Bounds along a uniform stretch of BLiH⁷⁺ (line)

Two electrons move in the continuum around fixed nuclei: Li, B and H lie on a line in that order, with spacing R. In atomic units Ĥ = h₁ + h₂ + 1/r₁₂ + 21.5/R, with h = −∇²/2 − 3/r_Li − 5/r_B − 1/r_H, and the last term of Ĥ is the Coulomb energy among the centres. A third electron is also added, with its own h and repulsions. The point group is C∞v, of whose rotations about the z axis only multiples of 45° are used to sort the states. Enclose the lowest singlet, triplet, doublet and quartet at R = 0.5, 0.8 and 1.5, and the two-electron levels between those sizes.

Bounds are rounded outwards (lower ones down, upper ones up), with a²L rounded down and the tangents' coefficients up. Gaps come from the printed numbers.

Certified lower bounds on the lowest few levels of h are:

R | 1σ | 2σ | 3σ | 1π
0.5 | −20.702 | −11.568 | −7.450 | −8.128
0.8 | −17.583 | −10.681 | −6.823 | −7.069
1.5 | −15.184 | −8.316 | −5.619 | −5.608

The electrons' repulsion is positive, so filling those levels gives a lower bound, called bare. Bazley's bound restores part of the repulsion, by the Cauchy–Schwarz inequality 1/r₁₂ ≥ (Q r₁₂ Q)⁻¹ on a set Q of orbital pairs. Correlated Gaussians give the upper bound. If that lies below Bazley's bound ρ on the next level of the same symmetry (or a later one, if several are treated together), their residual, weighted by the inverse kinetic energy, gives a third lower bound (Temple and Lehmann). The lowest singlet has no node and so is totally symmetric, while for other spins the lower bounds are taken over every symmetry and Gaussians are tried in the likeliest. The leading configurations' weights are uncertified. These first tables omit the Coulomb energy among the centres, and give in brackets the gap to the upper bound as a share of the trial function's mean electron repulsion W.

R | lowest singlet found | W | bare | Bazley | ρ | best enclosure
0.5 | ¹Σ⁺ (1σ)² 99% | 2.859 | −41.404 | −38.640 (8.2%) | −30.17 | [−38.4052798, −38.4052427] (0.0013%)
0.8 | ¹Σ⁺ (1σ)² 98% | 2.735 | −35.166 | −32.528 (10%) | −26.768 | [−32.2498036, −32.2497738] (0.0011%)
1.5 | ¹Σ⁺ (1σ)² 98% | 2.808 | −30.368 | −27.687 (11%) | −22.751 | [−27.3765236, −27.3764739] (0.0018%)

R | lowest triplet found | W | bare | Bazley | ρ | best enclosure
0.5 | ³Σ⁺ 1σ 2σ over 99% | 1.562 | −32.270 | −30.704 (1.9%) | −26.967 | [−30.674584, −30.674326] (0.017%)
0.8 | ³Σ⁺ 1σ 2σ over 99% | 1.231 | −28.264 | −27.034 (2.7%) | −23.285 | [−27.001363, −27.001236] (0.010%)
1.5 | ³Σ⁺ 1σ 2σ over 99% | 0.719 | −23.500 | −22.771 (4.0%) | −19.738 | [−22.7422100, −22.7421543] (0.0077%)

R | lowest doublet found | W | bare | Bazley | ρ | best enclosure
0.5 | ²Σ⁺ | 6.124 | −52.972 | −46.868 (5.5%) | −43.71 | [−46.5821, −46.5315] (0.83%)
0.8 | ²Σ⁺ | 5.288 | −45.847 | −40.650 (6.9%) | −37.12 | [−40.2993, −40.2866] (0.24%)
1.5 | ²Σ⁺ | 4.218 | −38.684 | −34.558 (7.9%) | −31.28 | [−34.22915, −34.22658] (0.061%)

R | lowest quartet found | W | bare | Bazley | ρ | best enclosure
0.5 | ⁴Π | 4.009 | −40.398 | −36.279 (2.1%) | −33.58 | [−36.2322, −36.1953] (0.92%)
0.8 | ⁴Σ⁺ | 3.023 | −35.333 | −31.996 (2.1%) | −30.45 | [−31.9647, −31.9328] (1.1%)
1.5 | ⁴Σ⁺ | 2.098 | −29.119 | −26.839 (2.4%) | −26.458 | [−26.839, −26.788] (2.4%)

The other symmetries are above −36.022 at R = 0.5 and above −31.895 at 0.8, so ⁴Π and ⁴Σ⁺ cross between those sizes.

R | triplet − singlet with Bazley's bounds | with the best
0.5 | [7.7012427, 7.965674] | [7.7306587, 7.7309538]
0.8 | [5.2157738, 5.526764] | [5.2484108, 5.2485676]
1.5 | [4.6054739, 4.9448457] | [4.6342639, 4.6343693]

Scaling lengths by R turns R²Ĥ into a kinetic energy plus R times a fixed potential, so for the total energy R²E is concave. At each size a, adding the centres' unrounded energy gives totals L ≤ E ≤ U. Chords of a²L bound R²E from below, and the trial function, of kinetic energy T, gives the tangent a²T + a(U − T)R from above. U is raised by 0.0001, which covers the rounding of T for R ≥ a/2.

a | singlet [L, U] | T | a²L | tangent | halfway to the next size
0.5 | [4.5947, 4.5949] | 23.1303 | 1.1486 | 5.7826 − 9.2677R | E(0.65) ∈ [−2.8, −0.5]
0.8 | [−5.3749, −5.3746] | 21.5645 | −3.4400 | 13.8013 − 21.5512R | E(1.15) ∈ [−12.4, −8.3]
1.5 | [−13.0432, −13.0430] | 21.9809 | −29.3472 | 49.4571 − 52.5358R | —

a | triplet [L, U] | T | a²L | tangent | halfway to the next size
0.5 | [12.3254, 12.3258] | 22.5615 | 3.0813 | 5.6404 − 5.1178R | E(0.65) ∈ [3.5, 5.4]
0.8 | [−0.1264, −0.1261] | 19.4941 | −0.0809 | 12.4763 − 15.6961R | E(1.15) ∈ [−7.2, −4.2]
1.5 | [−8.4089, −8.4087] | 17.0304 | −18.9201 | 38.3184 − 38.1586R | —